Zero-point isotope shift between ²³Na¹⁶O⁻ and ²³Na¹⁸O⁻

The ³Π state of ²³Na¹⁶O⁻, not rotating and with electron spin ignored, is modelled in cm⁻¹ on the whole line by

H = −3.50292 d²/dx² + V, V = 10780y² − 1200y³ + 1200y⁴ − 200y⁵, y = 1 − e⁻ˣ < 1.

Here x = 1.4(r − 2.149) for a bond length r in Å, and the reduced mass 9.43241 u gives the kinetic coefficient K = 3.50292. V was fitted to CCSD(T)/def2-TZVPPD energies from 1.86 to 2.77 Å (rms error 4 cm⁻¹ about its unrounded minimum) and made to keep a single well outside that range; the rounded numbers define H.

For ²³Na¹⁸O⁻ (reduced mass 10.0953 u) V is the same and K = 3.2729. With E(K) the lowest eigenvalue, bound Δ = E(3.50292) − E(3.2729), and the rms spread of r in ²³Na¹⁶O⁻. All claims are about this model, not about experiment.

Bounds, including derived ones and any figure marked "at least", are rounded outwards (lower ones down, upper ones up). Percentages of Δ come from the printed bounds, and ⟨V⟩ is the printed upper bound less the kinetic energy.

Sturm's theorem gives V ≥ 10455.7(y − 0.0002)² − 0.02, a Morse curve, so at each K used below

E(K) ≥ 0.9998√(10455.7K) − K/4 − 0.02.

This is 190.44 for ²³Na¹⁶O⁻ and 184.11 for ²³Na¹⁸O⁻. The state exp(−px − be⁻ˣ) has kinetic energy Kp/2. For ²³Na¹⁶O⁻, p = 55.11 and b = 55.7 give 96.5230 and ⟨V⟩ ≈ 97.0927, so E ≤ 193.6157, with energy variance 7.535. For ²³Na¹⁸O⁻, p = 57.01 and b = 57.6 give 93.2940 and ⟨V⟩ ≈ 93.8797, so E ≤ 187.1737, with energy variance 6.790. From V ≥ 10400y², the next levels are at least 564.7 and 546.1. Temple's inequality subtracts 7.535/371.08 and 6.790/358.93, leaving the lower bounds 193.5953 and 187.1547.

Subtracting gives 3.2 ≤ Δ ≤ 9.6 with the Morse bound. But H is linear in K, so E(K) is concave, and the slope Δ/0.23002 lies between those of chords reaching a distance h further out on either side, to fictitious masses. Errors in E are then multiplied by 0.23002/h, while curvature costs more as h grows. With h = 2, the Morse formula gives E(5.50292) ≥ 238.42 and E(1.2729) ≥ 115, so

(238.42 − 193.6157)/2 ≤ Δ/0.23002 ≤ (187.1737 − 115)/2, or 5.1 ≤ Δ ≤ 8.4.

The table repeats this with three grades of bound on E, each also calculated at the fictitious masses. The last multiplies the trial state by a sextic in y (5 ms per mass), which gives [193.6095551, 193.6095552] and [187.1680442, 187.1680443] for the two real ones.

Δ from | Morse | Temple | Temple, 7 functions
subtraction | [3.2, 9.6] | [6.421, 6.461] | [6.4415108, 6.4415110]
h = 2 | [5.1, 8.4] | [5.6, 8.1] | [5.6, 8.1]
h = 0.5 | [4.5, 8.2] | [6.10, 6.84] | [6.12, 6.83]
h = 0.1 | [−2, 14] | [6.24, 6.65] | [6.28, 6.61]
h = 0.03 | [−19, 30] | [6.15, 6.72] | [6.31, 6.57]
h = 0.007 | [−99, 108] | [5.6, 7.2] | [6.32, 6.56]

With the Morse bound, chords at h = 2 narrow the width from 99% of Δ to 51%. With Temple's, subtraction (0.62% of Δ) beats the best chords (6.4%, at h = 0.1). With 7 functions, subtraction (3.1×10⁻⁶% of Δ) beats the best chords (3.7%, at h = 0.007). The table's best ends give 6.4415108 ≤ Δ ≤ 6.4415110 cm⁻¹. The harmonic rule √10780·(√3.50292 − √3.2729) = 6.4885 is too high by at least 0.046; less the Morse term 0.23002/4 it is 6.4310, too low by at least 0.010.

The slope dE/dK is ⟨−d²/dx²⟩. Chords to K = 3.50292 ± 0.004, with 11 functions, put it between 27.5252 and 27.5411, so Heisenberg's inequality gives Var x ≥ 1/(4·27.5411). In the other direction, the sum rule Σₙ(Eₙ − E₀)|x₀ₙ|² = 3.50292 gives Var x ≤ 3.50292/(E₁ − E₀). From V ≥ 10480(y − 0.0009)² − 1, E₂ ≥ 934, and Lehmann's method with 10 functions proves E₁ − E₀ ≥ 381.471. Dividing by the scale 1.4 Å⁻¹, the rms spread of r in ²³Na¹⁶O⁻ lies in [6.805, 6.845] pm. A grid solution has 6.826 pm, with 1.1% of the sum rule beyond n = 1 (both uncertified). The harmonic value 6.7813 pm is too low by at least 0.023 pm.

Gaps and ratios use the printed bounds unless stated. Intermediate decimals and uncertified values are each rounded from full precision.